A conformal image of the disc, of degree 11 and with twofold symmetry

The region is the image of |z| < 1 under f = z + z³/3 + z⁵/5 + z⁷/7 + z⁹/9 + 2z¹¹/33. Bound the lowest eigenvalue λ of the continuum −∇² with a hard wall.

Bounds are rounded outwards (lower ones down, upper ones up). Gaps and percentages come from the printed bounds.

Here f′ = 1 + z² + z⁴ + z⁶ + z⁸ + 2z¹⁰/3. As (1 − z²)f′ = 1 − z¹⁰/3 − 2z¹²/3 has a positive real part, f is close-to-convex and so one-to-one (Kaplan). Pulled back to the disc, with z = r exp(iθ), the problem is −∇²ψ = λ|f′|²ψ. The area is π(1 + 1/3 + 1/5 + 1/7 + 1/9 + 4/99) ≤ 1.82771π, so with j = 2.4048255…, Faber–Krahn gives λ ≥ j²/1.82771 ≥ 3.164. The trial state 1 − r² gives λ ≤ 1/(1/6 + 1/60 + 1/210 + 1/504 + 1/990 + 1/3861) ≤ 5.227. The torsion function solves −∇²w₁ = |f′|² term by term:

source | term of w₁ | ∫source×w₁/π
1 | (1 − r²)/4 | 0.162250
r⁴ | (1 − r⁶)/36 | 0.029749
r⁸ | (1 − r¹⁰)/100 | 0.012535
r¹² | (1 − r¹⁴)/196 | 0.006943
r¹⁶ | (1 − r¹⁸)/324 | 0.004422
4r²⁰/9 | (1 − r²²)/1089 | 0.001363
2r² × cos 2θ | (r² − r⁴)/6 × cos 2θ | 0.025114
2r⁶ × cos 2θ | (r² − r⁸)/30 × cos 2θ | 0.010843
2r¹⁰ × cos 2θ | (r² − r¹²)/70 × cos 2θ | 0.006093
2r¹⁴ × cos 2θ | (r² − r¹⁶)/126 × cos 2θ | 0.003918
4r¹⁸/3 × cos 2θ | (r² − r²⁰)/297 × cos 2θ | 0.001824
2r⁴ × cos 4θ | (r⁴ − r⁶)/10 × cos 4θ | 0.006735
2r⁸ × cos 4θ | (r⁴ − r¹⁰)/42 × cos 4θ | 0.003777
2r¹² × cos 4θ | (r⁴ − r¹⁴)/90 × cos 4θ | 0.002424
4r¹⁶/3 × cos 4θ | (r⁴ − r¹⁸)/231 × cos 4θ | 0.001127
2r⁶ × cos 6θ | (r⁶ − r⁸)/14 × cos 6θ | 0.002430
2r¹⁰ × cos 6θ | (r⁶ − r¹²)/54 × cos 6θ | 0.001549
4r¹⁴/3 × cos 6θ | (r⁶ − r¹⁶)/165 × cos 6θ | 0.000716
2r⁸ × cos 8θ | (r⁸ − r¹⁰)/18 × cos 8θ | 4/4455
4r¹²/3 × cos 8θ | (r⁸ − r¹⁴)/99 × cos 8θ | 0.000412
4r¹⁰/3 × cos 10θ | (r¹⁰ − r¹²)/33 × cos 10θ | 1/6534

The last column adds up to m₁ ≤ 0.28528. The disc with the same torsional rigidity πm₁ has a lower level (Kohler-Jobin), so λ ≥ j²/√(8m₁) ≥ 3.8281. Iterate −∇²wₙ₊₁ = |f′|²wₙ exactly, with mₙ = ∫|f′|²wₙ/π and m₀ = area/π. Then wₙ has the energy m₂ₙ₋₁/m₂ₙ, an upper bound, and the variance m₂ₙ₋₂/m₂ₙ − (m₂ₙ₋₁/m₂ₙ)². From below, Payne–Rayner's (∫ψ)² ≥ (4π/λ)∫ψ² gives λ²ⁿ⁺¹ ≥ 4/m₂ₙ, and Temple can use λ₂ ≥ 6.32, twice Faber–Krahn's bound (Krahn–Szegő).

n | m₂ₙ₋₁ | m₂ₙ | variance | Payne–Rayner | Temple | upper | Temple's gap/upper | time so far
1 | 0.28527317 | 0.058726546 | 7.53 | 4.0839 | no bound | 4.858 | – | 7 ms
2 | 0.012502712 | 0.0026839124 | 0.1803 | 4.3117 | 4.549 | 4.6584 | 2.3% | 40 ms
3 | 0.00057779109 | 0.00012452850 | 0.025 | 4.4037 | 4.625 | 4.640 | 0.32% | 0.1 s

The best mixtures of the first two, three and four iterates put λ in [4.575, 4.647], [4.6329, 4.6360] and [4.635853, 4.635870]. Against the last upper bound, Faber–Krahn is 32% too low, and Kohler-Jobin 17%.